Four polarized electrons on a sphere around a monopole

Four polarized electrons move on a continuous sphere of radius R = 1 bohr, pierced evenly by eight flux quanta (all Landau levels, no Zeeman term). In units of R and ħ²/mR², and with kinetic momenta π, H = Σ½πᵢ² + ΣV over six pairs, with V = 1/r along the chord r. E is the lowest level with L = 3.

Bounds are rounded outwards (lower ones down, upper ones up). Gaps come from the printed numbers.

Shells l = 4, 5, 6, 7, … have energies 2, 7, 13, 20, … This symmetry first occurs in the configuration (4)⁴, and has 1, 6, 10, 7, 8, 23, 5, … multiplets at kinetic energies 8, 13, 18, 19, 23, 24, 26, … So r ≤ 2 gives E ≥ 8 + 6 × 0.5 = 11.

In Legendre polynomials 1/r = ΣPₖ and r = 4/3 − (4/5)P₁ − (4/21)P₂ − (4/45)P₃ − (4/77)P₄ − … By exchange symmetry and angular momentum J, that state and the first of some other symmetries have these numbers of pairs.
pair | J | ⟨1/r⟩ = ⟨P₀⟩ + ⟨P₁⟩ + … | ⟨r⟩ | L = 3 | L = 5 | L = 0 | L = 7
(4)², antisymmetric | 1 | 1 − 19/25 + 119/275 − 49/275 + 7/143 + … = 228/425 | 3024/1615 | 5/6 | 8/15 | 11/15 | 1/10
(4)², antisymmetric | 3 | 1 − 14/25 + 334/3025 + 191/3025 − 73/1573 + … ≈ 0.57654 | 1.7568 | 47/33 | 322/165 | 1372/495 | 628/495
(4)², antisymmetric | 5 | 1 − 1/5 − 133/605 + 49/605 + 581/20449 + … ≈ 0.67882 | 1.5269 | 13/6 | 47/39 | 5/9 | 529/234
(4)², antisymmetric | 7 | 1 + 8/25 − 392/3025 − 392/3025 − 784/20449 + … ≈ 1.0171 | 1.1157 | 52/33 | 991/429 | 64/33 | 339/143
For L = 3, first order is 8 + 1 × (0.4471 + 0.8211 + 1.4708 + 1.6027), so E ≤ 12.342. Bazley's V ≥ Π(ΠV⁻¹Π)⁻¹Π, with Π projecting on this configuration, puts 1/⟨r⟩ for ⟨1/r⟩, giving 8 + 1 × (0.4451 + 0.8107 + 1.4190 + 1.4123) ≈ 12.087. The untouched levels start at 13, so E ≥ 12.087.

Projecting V + c on all products under a kinetic cut leaves the others above cut − 6c. For example 1/(V + 3.6) ≈ 0.223 − 0.0353P₁ − 0.0256P₂ − 0.0196P₃ − … Against Rayleigh–Ritz there, relative to the Coulomb shift 4.32:
cut | multiplets | c | lower | upper | gap | time
18 | 7 | 0.9 | 12.267 | 12.331 | 1.5% | 70 ms
23 | 24 | 1.7 | 12.298 | 12.322 | 0.56% | 0.17 s
26 | 55 | 2.2 | 12.306 | 12.320 | 0.32% | 0.30 s
34 | 120 | 3.6 | 12.3116 | 12.3188 | 0.17% | 1.5 s
At the last cut c = 0 would give 12.3016. Altogether 12.3116 ≤ E ≤ 12.3188. In the trial state's main configurations, the projected (and trial) state has weight 0.997 (0.997) in (4)⁴ and 0.002 (0.002) in (4)³(5), and its pairs average P₁ ≈ −0.233 (−0.233), P₂ ≈ −0.032 (−0.032) and P₃ ≈ −0.017 (−0.017).

The same method encloses those other symmetries' lowest levels.
symmetry | first in | first order | lowest level | against E
L = 5 | (4)⁴ | 8 + 1 × (0.2861 + 1.1251 + 0.8181 + 2.3495) ≈ 12.579 | [12.514, 12.530] | 0.1952 to 0.2184 above
L = 0 | (4)⁴ | 8 + 1 × (0.3934 + 1.5980 + 0.3771 + 1.9726) ≈ 12.341 | [12.295, 12.310] | 0.0016 to 0.0238 below
L = 7 | (4)⁴ | 8 + 1 × (0.0536 + 0.7314 + 1.5346 + 2.4112) ≈ 12.731 | [12.664, 12.678] | 0.3452 to 0.3664 above